The low levels of He₄H₇¹⁴⁺ as a centred tetrahedron with a larger concentric octahedron

Nucleus 1 (charge 1) is at the origin; nuclei 2–5 (charge 2) are 0.96 from the origin along (1,1,1), (1,−1,−1), (−1,1,−1) and (−1,−1,1); nuclei 6–11 (charge 1) are 1.44 from the origin along ±x, ±y and ±z. They are held fixed. An electron in ℝ³, at distances r₁, …, r₁₁ from them, has H = −½Δ − 1/r₁ − 2/r₂ − 2/r₃ − 2/r₄ − 2/r₅ − 1/r₆ − … − 1/r₁₁ in atomic units. Which levels lie below −7.22, and in what order?

Bounds are rounded outwards (lower ones down, upper ones up). Gaps come from the printed bounds.

The point group Td makes the sites within {2–5} and {6–11} equivalent. Its 5 symmetry sectors are named here by a function that belongs to each, about the centroid, (s) being the invariant one; (x²−y²) is 2-fold, and (x,y,z) and (z(x²−y²)) are 3-fold. The second level of (s) is called 2(s). One s orbital on each of the 11 sites spans 3×(s), 2×(x,y,z) and (x²−y²), and the 33 p orbitals span 2×(s), 6×(x,y,z), 2×(x²−y²) and 3×(z(x²−y²)).

The table gives the distances Rᵢⱼ and, from their unrounded values, the potential of the other charges Zⱼ and ⟨H⟩ (rounded up) in each nucleus's own 1s orbital.
site | to 1 | to 2–5 | to 6–11 | Σ Zⱼ/Rᵢⱼ | 1s energy
1 | – | 0.96 (×4) | 1.44 (×6) | 12.5 | −10.0
2 | 0.96 | 1.57 (×3) | 1.18 (×3), 2.14 (×3) | 8.81 | −10.6
6 | 1.44 | 1.18 (×2), 2.14 (×2) | 2.04 (×4), 2.88 | 8.25 | −7.77

By Birman–Schwinger, the levels below −(3.8)²/2 are as many as the eigenvalues above 3.8 of Σ ZᵢPᵢₙ/n, where Zᵢ is site i's charge and Pᵢₙ projects on its shell n of Sturmians (hydrogen orbitals with exponent 3.8) in the inner product of −½Δ + 7.22. Past shell N, replacing 1/n by 0 can only lower that count, and by 1/(N+1) only raise it. The larger count is finite once 15/(N+1) < 3.8, from N = 3 on. Interval arithmetic gives these numbers of levels in each sector, and of states in all:
N | (s) | (x,y,z) | (x²−y²) | others | states | time
2 | ≥0 | ≥0 | ≥0 | ≥0 | ≥0 | 5 ms
3 | 1–12 | 0–19 | 0–9 | 0–8 | 1–109 | 20 ms
4 | 1–3 | 1–3 | 0–1 | 0 | 4–14 | 30 ms
6 | 2 | 2 | 1 | 0 | 10 | 50 ms
So exactly 10 states, not counting spin, lie below −7.22.

Moving the exponent from 3.8 until a count changes encloses each level E.
level | N=4 (80 ms) | N=8 (0.2 s) | N=12 (1.6 s) | functions | last gap/(−E)
1(s) | [−12.9, −10.6] | [−12.416, −12.344] | [−12.397, −12.376] | 403 | 0.2%
2(s) | [−9.62, −5.53] | [−8.32, −8.20] | [−8.293, −8.269] | 403 | 0.3%
1(x,y,z) | [−11.6, −7.8] | [−10.46, −10.28] | [−10.411, −10.363] | 989 | 0.5%
2(x,y,z) | [−9.06, −4.88] | [−7.99, −7.83] | [−7.947, −7.913] | 989 | 0.4%
1(x²−y²) | [−8.76, −5.05] | [−7.946, −7.874] | [−7.932, −7.919] | 595 | 0.2%
Of 8 pairs of levels in different sectors, these columns order 2, 7 and 7. N = 12 proves 1(s) < 1(x,y,z) < 2(s) < (2(x,y,z), 1(x²−y²), overlapping).

The counts are also what Lehmann's method needs. If (H−λ)(H+7.22) is negative on the span of m independent trial functions of a sector, the top m of its counted levels lie above λ. With Ritz's upper bounds, even-tempered s, p, d and f Gaussians of that symmetry give
1(x,y,z) in [−10.392807, −10.392741] and 2(x,y,z) in [−7.93401, −7.93366] (274 functions, 219 s);
1(x²−y²) in [−7.92815, −7.92767] (138 functions, 155 s).
Taking the better of each pair of bounds, 1(s) < 1(x,y,z) < 2(s) < 2(x,y,z) < 1(x²−y²).

The first excitation, to 1(x,y,z), costs between 1.98 and 2.01.

With all lengths times 2, N = 12 gives 1(s) in [−6.904, −6.820], 1(x,y,z) in [−6.54, −6.32], 2(s) in [−5.88, −5.68], 2(x,y,z) in [−5.182, −5.120] and 1(x²−y²) in [−4.956, −4.935]. So these levels have the same order at both sizes.